A wire network of seven cells at flux 3/10 per square

1 · · ·
2 3 3 ·
2 4 3 5
6 7 · ·

Equal digits mark the unit squares of one cell, and thin wires follow the cells' outlines. With f = 3/10 flux quanta per square, bound the lowest eigenvalue λ of (−i d/ds − a)², where a is the vector potential along a wire and junctions are Kirchhoff. In a superconductor, λ sets the Little–Parks shift of Tc.

Bounds are rounded outwards (lower ones down, upper ones up). Percentages come from the printed bounds.

From the picture's lower left corner, the junctions are at A(0, 3), B(1, 3), C(1, 2), D(3, 2), E(0, 1), F(1, 1), G(2, 1), H(3, 1), I(1, 0). A ring of length P whose flux is δ from an integer costs at least (2πδ/P)². Share out each wire's kinetic energy among rings:

cells enclosed | wires | P | flux | level | share | share×level ≥
1 | AB AB′ | 4 | 3/10 | 9π²/400 | 1/3 | 0.0740
5 | DH DH′ | 4 | 3/10 | 9π²/400 | 1/3 | 0.0740
6 | EF EI FI | 4 | 3/10 | 9π²/400 | 1/6 | 0.0370
2, 3 | AB AE BD CF CG DH EF GH | 12 | 3/2 | π²/144 | 1/2 | 0.0342
6, 7 | EF EI FG GI | 6 | 3/5 | 4π²/225 | 1/6 | 0.0292
3, 4, 5 | BC BD CF DH′ FG GH | 10 | 3/2 | π²/100 | 1/3 | 0.0328
3, 4, 7 | BC BD CF DH FI GH GI | 10 | 3/2 | π²/100 | 1/6 | 0.0164
1, 2, 4, 6 | AB′ AE BC CG EI FG FI | 12 | 3/2 | π²/144 | 1/6 | 0.0114
1, 2, 4, 7 | AB′ AE BC CG EF FI GI | 12 | 3/2 | π²/144 | 1/6 | 0.0114
2, 4, 6, 7 | AB AE BC CG EI GI | 10 | 3/2 | π²/100 | 1/6 | 0.0164

No wire's shares may exceed 1 in all, and each wire collects share×level from every ring through it. The phase θ is for later.

wire | cells beside it | ℓ | θ = 2πf∫x dy | share used | cost per probability
AB | 1, 2 | 1 | 0 | 1 | 0.0740 + 0.0342 + 0.0164 = 0.1246
AB′ | 1 | 3 | −3π/5 | 2/3 | 0.0740 + 0.0114 + 0.0114 = 0.0968
AE | 2 | 2 | 0 | 1 | 0.0342 + 0.0114 + 0.0114 + 0.0164 = 0.0734
BC | 2, 3 | 1 | −3π/5 | 1 | 0.0328 + 0.0164 + 0.0114 + 0.0114 + 0.0164 = 0.0884
BD | 3 | 3 | −9π/5 | 1 | 0.0342 + 0.0328 + 0.0164 = 0.0834
CF | 2, 4 | 1 | −3π/5 | 1 | 0.0342 + 0.0328 + 0.0164 = 0.0834
CG | 3, 4 | 2 | −6π/5 | 1 | 0.0342 + 0.0114 + 0.0114 + 0.0164 = 0.0734
DH | 3, 5 | 1 | −9π/5 | 1 | 0.0740 + 0.0342 + 0.0164 = 0.1246
DH′ | 5 | 3 | −12π/5 | 2/3 | 0.0740 + 0.0328 = 0.1068
EF | 2, 6 | 1 | 0 | 1 | 0.0370 + 0.0342 + 0.0292 + 0.0114 = 0.1118
EI | 6 | 2 | 0 | 2/3 | 0.0370 + 0.0292 + 0.0114 + 0.0164 = 0.0940
FG | 4, 7 | 1 | 0 | 2/3 | 0.0292 + 0.0328 + 0.0114 = 0.0734
FI | 6, 7 | 1 | −3π/5 | 2/3 | 0.0370 + 0.0164 + 0.0114 + 0.0114 = 0.0762
GH | 3 | 1 | 0 | 1 | 0.0342 + 0.0328 + 0.0164 = 0.0834
GI | 7 | 2 | −6π/5 | 2/3 | 0.0292 + 0.0164 + 0.0114 + 0.0164 = 0.0734

The cheapest wire bounds the whole, so λ ≥ 0.0734, set by AE, CG, FG and GI. From above, London's trial state has constant modulus. If its phase winds (0, 1, 1, 0, 0, 0, 0) times around the cells, its loop currents 2πj obey Kirchhoff's equations, with lengths as resistances and winding − flux as the source:

4j₁ − j₂ = −3/10
−j₁ + 6j₂ − j₃ − j₄ − j₆ = 1 − 3/5
−j₂ + 8j₃ − 2j₄ − j₅ = 1 − 9/10
−j₂ − 2j₃ + 4j₄ − j₇ = −3/10
−j₃ + 4j₅ = −3/10
−j₂ + 4j₆ − j₇ = −3/10
−j₄ − j₆ + 4j₇ = −3/10

Thus j ≈ (−0.07156, 0.01376, −0.02510, −0.11666, −0.08128, −0.10411, −0.13019), and Σj×(right side) ≈ 0.1541. Times 4π², over the total length 25, this gives λ ≤ 0.2434. The windings (0, 1, 1, 0, 0, 0, 1) give the next-lowest value, 0.2985.

Solving on each wire gives an exact count. The levels below k² number Σ⌊kℓ/π⌋ plus the negative pivots of the Hermitian matrix with diagonal Σ cot kℓ and off-diagonals −Σexp(iθ)/sin kℓ.

Here every kℓ is below π, so only the pivots count.

k | pivots, A to I | count
0.4341 | 3.28, 3.28, 3.44, 2.21, 2.86, 5.22, 4.25, 0.099, 0.017 | 0
0.4342 | 3.28, 3.28, 3.43, 2.21, 2.86, 5.21, 4.24, 0.095, −0.078 | 1

The count gives 0.188442 ≤ λ ≤ 0.188530. The rings reach 39% of that upper bound, and London's exceeds it by 29%.

The three methods at this and other fields:

flux f | rings' bound, best shares | λ | London's bound | windings
1/20 | 0.0171 | 0.0278 to 0.0279 | 0.0283 | (0, 0, 0, 0, 0, 0, 0)
1/10 | 0.0471 | 0.0997 to 0.0998 | 0.113 | (0, 0, 0, 0, 0, 0, 0)
1/5 | 0.0696 | 0.145 to 0.146 | 0.183 | (0, 1, 1, 0, 0, 0, 0)
3/10 | 0.0789 | 0.188442 to 0.188530 | 0.244 | (0, 1, 1, 0, 0, 0, 0)
2/5 | 0.0631 | 0.270 to 0.271 | 0.379 | (0, 1, 1, 0, 0, 0, 1)
1/2 | 0.111 | 0.309 to 0.310 | 0.430 | (0, 1, 1, 1, 1, 1, 0)